Lehmann's bounds on four ¹A₁ levels of Li₂He⁶⁺ (isosceles triangle with apex angle 90°, R = 0.6 bohr)

Two electrons move in the continuum around fixed nuclei: Li(1) and Li(2) are each a distance R from He, at an angle of 90°, where R = 0.6. In atomic units Ĥ = h₁ + h₂ + 1/r₁₂, with h = −∇²/2 − 3/r_Li(1) − 2/r_He − 3/r_Li(2). Energies omit the nuclear repulsion, 2·6/0.6 + 9/0.8485 ≈ 30.607. The point group is C2v, with Li(1) at (0, 0.42, −0.11), He at (0, 0, 0.32) and Li(2) at (0, −0.42, −0.11). In the sector ¹A₁ (totally symmetric), the levels are E₀ ≤ E₁ ≤ …, with each multiplet counted once. Enclose the lowest few together.

Energy bounds are rounded outwards (lower ones and ρ down, upper ones up), and certified gaps are rounded up. Heights above E₀ and their percentages come from the printed bounds.

The states of h below −1.66 are counted by the eigenvalues above 1 of its Birman–Schwinger kernel. Expanding that in 1950 Sturmians, with a bound on the rest, shows that eigenvalue number 30 is at most 0.959, so there are only 29: 12×a₁ + 7×b₂ + 7×b₁ + 3×a₂. Gaussian orbitals |i⟩ approximate those, and 5×a₁ + 2×b₂ + a₂ + 2×b₁ more allow for correlation. Bounds on their residuals prove h ≥ Σ eᵢ|i⟩⟨i| − 1.66(1 − P), where P projects on all 39. These are the main ones used below, with their radius about the centre of charge, their mean inverse distance from each kind of centre (which shows where they sit) and their e:

orbital | √⟨r²⟩ | ⟨1/r_Li(1)⟩ | ⟨1/r_He⟩ | e
1a₁ | 0.522 | 2.24 | 2.32 | −12.875
1b₂ | 0.685 | 2.36 | 1.52 | −9.154
2a₁ | 0.807 | 1.43 | 2.04 | −6.902
3a₁ | 1.3 | 0.98 | 1.06 | −4.849
4a₁ | 1.2 | 1.14 | 1.00 | −4.038
5a₁ | 1.5 | 0.77 | 0.82 | −3.313
6a₁ | 1.9 | 0.69 | 0.83 | −3.163

Without repulsion a configuration has its bare energy, the sum of its e. A state with an electron outside P is only known to lie above −12.875 − 1.66 = −14.535, a ceiling on every bound from these orbitals. Bazley's projection restores part of the repulsion: by Cauchy–Schwarz, 1/r₁₂ is at least the operator that is (Q r₁₂ Q)⁻¹ on a set Q of configurations and 0 elsewhere, so that replacement lowers every level.

Alone in Q, a configuration is lifted by 1/⟨r₁₂⟩, which is less than its true ⟨1/r₁₂⟩, while the others stay at their bare energies. The lowest few are:

sector | configuration | bare | ⟨r₁₂⟩ | bare + 1/⟨r₁₂⟩ | ⟨1/r₁₂⟩
¹A₁ | (1a₁)² | −12.875 − 12.875 = −25.750 | 0.6743 | −24.27 | 1.93
¹A₁ | 1a₁ 2a₁ | −12.875 − 6.902 = −19.777 | 0.7958 | −18.52 | 1.68
¹A₁ | (1b₂)² | −9.154 − 9.154 = −18.308 | 0.8639 | −17.15 | 1.66
¹A₁ | 1a₁ 3a₁ | −12.875 − 4.849 = −17.724 | 1.301 | −16.96 | 1.06
¹A₁ | 1a₁ 4a₁ | −12.875 − 4.038 = −16.913 | 1.232 | −16.10 | 1.07
¹A₁ | 1a₁ 5a₁ | −12.875 − 3.313 = −16.188 | 1.512 | −15.53 | 0.802
¹A₁ | 1a₁ 6a₁ | −12.875 − 3.163 = −16.038 | 1.809 | −15.49 | 0.740

That projection supplies a ρ ≤ Eₙ. Take the lowest n Ritz functions ψ of K correlated Gaussians, with upper bounds λ and residuals r = (Ĥ − λ)ψ. If their matrix of (Ĥ − x)(Ĥ − ρ) has k negative eigenvalues, then at least k levels lie between x and ρ, so Eₙ₋ₖ > x. That is Lehmann's bound. Even with half its kinetic energy, h is certified to stay above −17.3. So with T the electrons' kinetic energy and any s > 0, Ĥ + c ≥ (T + s)/2 for c = 34.6 + s/2. Dividing the product by Ĥ + c gives a weighted bound, in which (ρ + c)μ takes the place of ‖r‖² when x is near λ, for a certified μ ≥ 2⟨r|(T + s)⁻¹|r⟩. For comparison, "one by one" estimates the gap from applying that to single functions from the top down, each taking as its ρ the better of the result for the level above and Bazley's bound on it.

¹A₁ has 17·18/2 (a₁⊗a₁) + 9·10/2 (b₂⊗b₂) + 9·10/2 (b₁⊗b₁) + 4·5/2 (a₂⊗a₂) = 253 configurations. With Q made from the lowest orbitals:

orbitals | size of Q | E₀ ≥ | E₁ ≥ | E₂ ≥ | E₃ ≥ | E₄ ≥
1 | 1 | −24.267 | −19.777 | −18.308 | −17.724 | −16.913
2 | 2 | −24.212 | −19.777 | −17.724 | −17.088 | −16.913
3 | 4 | −24.194 | −18.514 | −17.724 | −17.070 | −16.913
4 | 5 | −24.186 | −18.514 | −17.724 | −17.069 | −16.913
6 | 12 | −24.146 | −18.503 | −17.065 | −16.893 | −16.188
9 | 18 | −24.139 | −18.491 | −17.026 | −16.889 | −16.188
13 | 34 | −24.132 | −18.445 | −17.024 | −16.886 | −16.042
29 | 140 | −24.116 | −18.424 | −17.004 | −16.853 | −16.003
34 | 187 | −24.058 | −18.392 | −16.953 | −16.789 | −15.959
39 | 253 | −24.005 | −18.307 | −16.877 | −16.775 | −15.933

Its E₃ ≥ −16.775 is below every λ₂ found, so n = 3 would fail. Take n = 4, ρ = −15.933, s = 10 and c = 39.6. In brackets is each Ritz value's gap to its weighted lower bound, with both rounded outwards:

K | λ₀ | λ₁ | λ₂ | λ₃ | seconds
8 | −23.698 (4.406) | −17.671 (10.040) | −16.475 (8.824) | −16.434 (8.183) | 0.4
16 | −23.825 (0.473) | −18.087 (4.458) | −16.636 (4.272) | −16.627 (3.546) | 0.8
32 | −23.877 (0.143) | −18.188 (0.617) | −16.739 (1.484) | −16.696 (1.295) | 2.0
64 | −23.895 (0.027) | −18.212 (0.156) | −16.760 (0.401) | −16.718 (0.335) | 5.4
128 | −23.8983 (0.0035) | −18.218 (0.025) | −16.767 (0.049) | −16.723 (0.051) | 17
256 | −23.89871 (0.00041) | −18.2190 (0.0030) | −16.7677 (0.0075) | −16.7243 (0.0066) | 67

At K = 256, the certified gaps compare with the estimates from the matrix's diagonal alone:

level | ‖r‖²/(ρ − λ) | unweighted gap | μ(ρ + c)/(ρ − λ) | weighted gap | one by one
E₀ | 1.64/7.96571 ≈ 0.21 | 0.22 | 0.000134·23.667/7.96571 ≈ 0.00040 | 0.00041 | 0.00050
E₁ | 1.78/2.2860 ≈ 0.78 | 1.2 | 0.000279·23.667/2.2860 ≈ 0.0029 | 0.0030 | 0.0047
E₂ | 2.15/0.8347 ≈ 2.6 | 2.3 | 0.000262·23.667/0.8347 ≈ 0.0074 | 0.0075 | 0.16
E₃ | 1.73/0.7913 ≈ 2.2 | 2.2 | 0.000218·23.667/0.7913 ≈ 0.0065 | 0.0066 | 0.0065

level | leading configurations (uncertified) | best enclosure | height above E₀
E₀ | (1a₁)² 99% | [−23.89912, −23.89871] | —
E₁ | 1a₁ 2a₁ 96% | [−18.2220, −18.2190] | [5.67671, 5.68012] (±0.030%)
E₂ | (1b₂)² 88%, 1a₁ 4a₁ 8% | [−16.7752, −16.7677] | [7.12351, 7.13142] (±0.055%)
E₃ | 1a₁ 3a₁ 96% | [−16.7309, −16.7243] | [7.16781, 7.17482] (±0.049%)